Entropy of a five-state model with exclusions on the square lattice

Each site of the infinite square lattice is in one of the states a, b, c, d, e. Nearest neighbours must form one of the pairs aa, ab, ac, ad, ae, in either order. All allowed configurations have weight 1. Bound κ = lim Z^(1/N), where Z sums these weights on a rectangle of N sites with free boundaries. The entropy per site is ln κ.

Bounds are rounded outwards (lower ones down, upper ones up), and the gaps between them come from the printed numbers.

Let λₙ and μₙ be the growth factors of Z per row on an open strip and on a cylinder, with rows of n sites. Building Z column by column instead uses a matrix S that is symmetric, because the weights are mirror symmetric. Rayleigh's principle for S, with half of a strip as trial vector, gives κ^(n−m) ≥ λₙ/λₘ for odd m < n, and tr Sⁿ gives κⁿ ≤ μₙ for even n (Calkin–Wilf).

Each growth factor is the top eigenvalue of a transfer matrix T. Rows equivalent under spatial symmetry, exchanging d with e, exchanging c with d or exchanging b with c form one class, as do those joined by a slash, which continue alike. Entry (i, j) sums the weights of all rows of class j that can follow one of class i. Rows that are forbidden, or that nothing can follow, are left out.

Strip of 1, on a, b: T = [1 4; 1 0], so λ₁ = (1 + √17)/2 ≈ 2.5616.
Strip of 2, on aa, ab: T = [1 8; 1 4], so λ₂ = (5 + √41)/2 ≈ 5.7016. Closing it changes nothing, so μ₂ = λ₂.
Strip of 3, on aaa, aab, aba, bab/bac: T = [1 8 4 16; 1 4 4 0; 1 8 0 16; 1 0 4 0] maps (54, 25, 41, 17) to (690, 318, 526, 218), so 318/25 ≤ λ₃ ≤ 526/41. Numerically, λ₃ ≈ 12.792.
Cylinder of 3, on aaa, aab: T = [1 12; 1 8], so μ₃ = (9 + √97)/2 ≈ 9.4244.
Strip of 4, on aaaa, aaab, aaba, abab/abac, baab/baac: T = [1 8 8 32 16; 1 4 8 16 0; 1 8 4 16 16; 1 4 4 16 0; 1 0 8 0 0] maps (55, 30, 36, 25, 12) to (1575, 863, 1031, 719, 343), so 343/12 ≤ λ₄ ≤ 863/30. Numerically, λ₄ ≈ 28.714.
Cylinder of 4, on aaaa, aaab, abab/abac: T = [1 16 32; 1 12 16; 1 8 16] has the characteristic factor x³ − 29x² + 44x + 64, so μ₄ ≈ 27.303.

Each eigenvalue lies between a Rayleigh quotient and the largest ratio (Tv)ᵢ/vᵢ of a positive vector (Collatz–Wielandt), and what follows uses those enclosures unrounded, or the exact values. The table takes the best m, and gives the least gap so far in ln κ over the entropy, Δ ≈ 0.81 per site. The time at n = 5 includes finding μ₅.
n | m | κ ≥ | κ ≤ | gap/Δ | time
2 | 1 | 2.2258 | 2.3878 | 8.7% | <0.01 s
3 | 1 | 2.2346 | – | 8.2% | <0.01 s
4 | 3 | 2.2446 | 2.2859 | 2.3% | 0.02 s
5 | 3 | 2.2453 | – | 2.2% | 0.06 s
6 | 5 | 2.2467 | 2.2663 | 1.1% | 0.4 s
7 | 5 | 2.2470 | – | 1.1% | 0.4 s
8 | 7 | 2.2478 | 2.2593 | 0.63% | 14 s

Parity matters here: μ₃^(1/3) = 2.112 is below κ. The trial vector may also weight the states a, b, c, d, e along each side of the strip: (6, 5, 5, 5, 5) lifts √(λ₃/λ₁) from 2.2346 to 2.2365, and (1, 9, 0, 0, 1) lifts √(λ₅/λ₃) from 2.2453 to 2.2478.

Altogether 0.8099 ≤ ln κ ≤ 0.8151. With activities exp(∓0.2) for state a, μ₈ gives κ ≤ 1.9985 and κ ≤ 2.5671. By convexity, with κ ≥ 2.2478, its share ρ of the sites obeys 0.587 ≤ ρ ≤ 0.665.